Extinction rate of a population with infection, gap filling and triplet annihilation

Each site of an infinite chain is empty (0) or holds a particle (1). Strings of adjacent sites change as follows:
1 → 0 at rate 1
10 → 11 and 01 → 11 at rate 0.75 each
101 → 111 at rate 2
111 → 000 at rate 1
Bound the gap α above the empty state: the supremum of the rates at which the mean particle number decays exponentially from every finite start.

Bounds are rounded outwards (lower ones down, upper ones up). The percentage width comes from the printed bounds.

Let [w] count the occurrences of a pattern w, with * for any site, and let a prime denote the expected rate of change. Empty sites can be eliminated, as in [10] = [1] − [11]. Then
[1]′ = 0.5[1] − 1.5[11] + 2[1*1] − 5[111]
[11]′ = 1.5[1] − 3.5[11] + 5.5[1*1] − 7.5[111] − 2[1111]
[1*1]′ = 1.5[11] − 2[1*1] − 2.5[111] + 1.5[1**1] + 1.25[1*11] + 1.25[11*1] − 6[1111] − [1*111] − [111*1]
[111]′ = 1.5[11] + 3.5[1*1] − 9[111] + 2.75[1*11] + 2.75[11*1] − 7.5[1111] − 2[11111]

Lower bounds. These equations need not close. It is enough to find a combination F, at least a multiple of the particle number, with F′ ≤ −γF in every finite configuration; then α ≥ γ.
- F = [1] has F′ = 0.5[1] − 1.5[11] + 2[1*1] − 5[111]. On the configurations 1, 11, 101, 111, 1001, 1011, 1101, 1111, −F′/F is −0.50, 0.25, −1.50, 1.50, −0.50, −0.67, −0.67, 2.13. In general −F′ + 2.5F = 3.5[11] + 2[001] + 3[111] ≥ 0, which does not show decay.
- F = 15[1] − 7[11] = 8[1] + 7[01] has F′ = −3[1] + 2[11] − 8.5[1*1] − 22.5[111] + 14[1111]. On the configurations 1, 11, 101, 111, 1001, 1011, 1101, 1111, −F′/F is 0.20, 0.17, 0.48, 1.16, 0.20, 0.41, 0.41, 1.38. In general −F′ − 0.17F = 0.045[1] + 0.405[010] + 8.5[101] + 16.595[111] + 14[0111] ≥ 0, so α ≥ 0.17.
- F = 100[1] − 53[11] − 25[1*1] + 13[111] = 35[1] + 40[01] + 25[001] + 12[011] has F′ = −29.5[1] + 17.5[11] + 4[1*1] − 157[111] − 37.5[1**1] + 4.5[1*11] + 4.5[11*1] + 158.5[1111] + 25[1*111] + 25[111*1] − 26[11111]. On the configurations 1, 11, 101, 111, 1001, 1011, 1101, 1111, −F′/F is 0.30, 0.28, 0.31, 1.13, 0.48, 0.45, 0.45, 1.11. In general −F′ − 0.28F = 0.17[1] + 4.33[101] + 1.03[111] + 1.33[0010] + 129[0111] + 37.5[1001] + 31.67[1011] + 8[1101] + 25[00111] + 25[01101] + 24[01111] ≥ 0, so α ≥ 0.28.

Upper bounds. Ending the process once its particles span more than 3 sites only speeds the decay. The shapes 1, 11, 101, 111 then have the generator G = [[−2.5,1.5,0,0], [2,−3.5,0,1.5], [2,0,−7,3.5], [0,2,1,−5.5]]. The vector f = (49, 54, 33, 30) has −Gf = (41.5, 46, 28, 24) ≤ 0.852f, so α ≤ 0.852. Widths 2, 4, 6, 9, 12 with f optimized give 1.20, 0.668, 0.566, 0.5364, 0.5316 (the last in 5 s).

An F with F′ ≥ −γF likewise gives α ≤ γ. Linear programs over the patterns up to each length, verified in integers, give:
length | α ≥ | α ≤ | seconds
1 | fails (≈ −2.5) | 4.00 | 0.2
2 | 0.177 | 1.60 | 0.2
3 | 0.288 | 1.21 | 0.2
4 | 0.478 | 0.893 | 0.3
5 | 0.511 | 0.661 | 0.4
6 | 0.5258 | 0.590 | 0.7
8 | 0.5301 | 0.545 | 13

So 0.5301 ≤ α ≤ 0.5316, a width of 0.28% of the upper bound. Of the lengths tried, 2 is the first to prove exponential extinction.